Bazley's bounds for two electrons on a 3-sphere, with screened Coulomb repulsion

Two electrons on the surface of a 3-sphere in ℝ⁴ have H = −½(∇₁² + ∇₂²) + V, with V = 2/(r + r³) along the chord r, for unit radius. E is the lowest level of symmetry ³D°, whose states are functions of r times (x₁y₂ − x₂y₁)(z₁ + z₂) + (x₁z₂ − x₂z₁)(y₁ + y₂).

Bounds are rounded outwards (lower ones down, upper ones up). Gaps and other percentages come from the printed numbers.

Write the state as f(r) times the free state with orbital momenta 1 and 2. On f, H = 11/2 + K + V, and means ⟨…⟩ have the weight r⁴(4 − r²)^(5/2) on [0, 2]. Here Krᵏ = ¼k(k + 10) rᵏ − k(k + 3) rᵏ⁻², so Kr² = −10 + 6r² and Kr⁴ = −28r² + 14r⁴. ⟨Krᵏ⟩ = 0 and ⟨r⟩ = μ = (8192/2079)/π ≈ 1.254254 give ⟨r²⟩ = 5/3, ⟨r³⟩ = (24/13)μ, ⟨r⁴⟩ = 10/3, ⟨r⁵⟩ = (256/65)μ, ⟨r⁶⟩ = 15/2, ⟨r⁷⟩ = (2048/221)μ, ⟨r⁸⟩ = 55/3, ⟨r⁹⟩ = (98304/4199)μ and ⟨r¹¹⟩ = (262144/4199)μ.

K has eigenfunctions f₀ = 1, f₁ = 1 − (3/5)r² and f₂ = 1 − (7/5)r² + (2/5)r⁴, at 0, 6 and 14, and ⟨f₁²⟩ = ⟨1 − (6/5)r² + (9/25)r⁴⟩ = 1 − 2 + 6/5 = 1/5 and ⟨f₂²⟩ = ⟨1 − (14/5)r² + (69/25)r⁴ − (28/25)r⁶ + (4/25)r⁸⟩ = 1 − 14/3 + 46/5 − 42/5 + 44/15 = 1/15. If P projects on the first n, Schwarz's inequality gives Bazley's V ≥ P(PV⁻¹P)⁻¹P. K plus this smaller operator is an n × n matrix with all other levels untouched, so its levels are lower bounds. V⁻¹ = (r + r³)/2 needs
⟨f₀|r + r³|f₀⟩ = ⟨r + r³⟩ = μ + (24/13)μ = (37/13)μ
⟨f₀|r + r³|f₁⟩ = ⟨r + (2/5)r³ − (3/5)r⁵⟩ = μ + (48/65)μ − (768/325)μ = −(203/325)μ
⟨f₁|r + r³|f₁⟩ = ⟨r − (1/5)r³ − (21/25)r⁵ + (9/25)r⁷⟩ = μ − (24/65)μ − (5376/1625)μ + (18432/5525)μ = (18193/27625)μ
⟨f₀|r + r³|f₂⟩ = ⟨r − (2/5)r³ − r⁵ + (2/5)r⁷⟩ = μ − (48/65)μ − (256/65)μ + (4096/1105)μ = (33/1105)μ
⟨f₁|r + r³|f₂⟩ = ⟨r − r³ − (19/25)r⁵ + r⁷ − (6/25)r⁹⟩ = μ − (24/13)μ − (4864/1625)μ + (2048/221)μ − (589824/104975)μ = −(5901/30875)μ
⟨f₂|r + r³|f₂⟩ = ⟨r − (9/5)r³ − (1/25)r⁵ + (41/25)r⁷ − (24/25)r⁹ + (4/25)r¹¹⟩ = (121347/524875)μ.
Normalized, V⁻¹ ≈ [[1.785, −0.8759, 0.07254], [−0.8759, 2.065, −1.038], [0.07254, −1.038, 2.175]], which is inverted before rounding.
n = 1 gives the level 2/((37/13)μ) ≈ 0.560 < 6, so E − 11/2 ≥ 0.560.
For n = 2, inverting and adding K gives [[0.7075, 0.3001], [0.3001, 6.6115]], with lowest eigenvalue 3.6595 − √(2.952² + 0.3001²) ≈ 0.692 < 14, so E − 11/2 ≥ 0.692.
For n = 3, inverting and adding K gives [[0.751, 0.403, 0.167], [0.403, 6.853, 0.394], [0.167, 0.394, 14.642]], with lowest eigenvalue 0.723 < 24, so E − 11/2 ≥ 0.723.

Rayleigh–Ritz in the same functions gives upper bounds. Here are the bounds on E − 11/2, with gaps relative to V's shift of this level, about 0.737.
n | lower | upper | gap
1 | 0.560 | 0.777 | 29%
2 | 0.692 | 0.743 | 6.9%
4 | 0.7317 | 0.7375 | 0.79%
8 | 0.73671 | 0.73718 | 0.064%
16 | 0.737121 | 0.737158 | 0.0050%
32 | 0.7371537 | 0.7371564 | 0.00037%
The last step divides the gap by 0.0050/0.00037 ≈ 14 ≈ 2^3.8, and 96% of the rest is the lower bound's, measured from the middle of the final enclosure. Even functions miss the cusp f′(0)/f(0) = 1/2. Inner projections and Rayleigh–Ritz on 8 powers of r, odd ones included (40 ms), give 0.7371562764 ≤ E − 11/2 ≤ 0.7371562813. Altogether 6.2371562764 ≤ E ≤ 6.2371562813.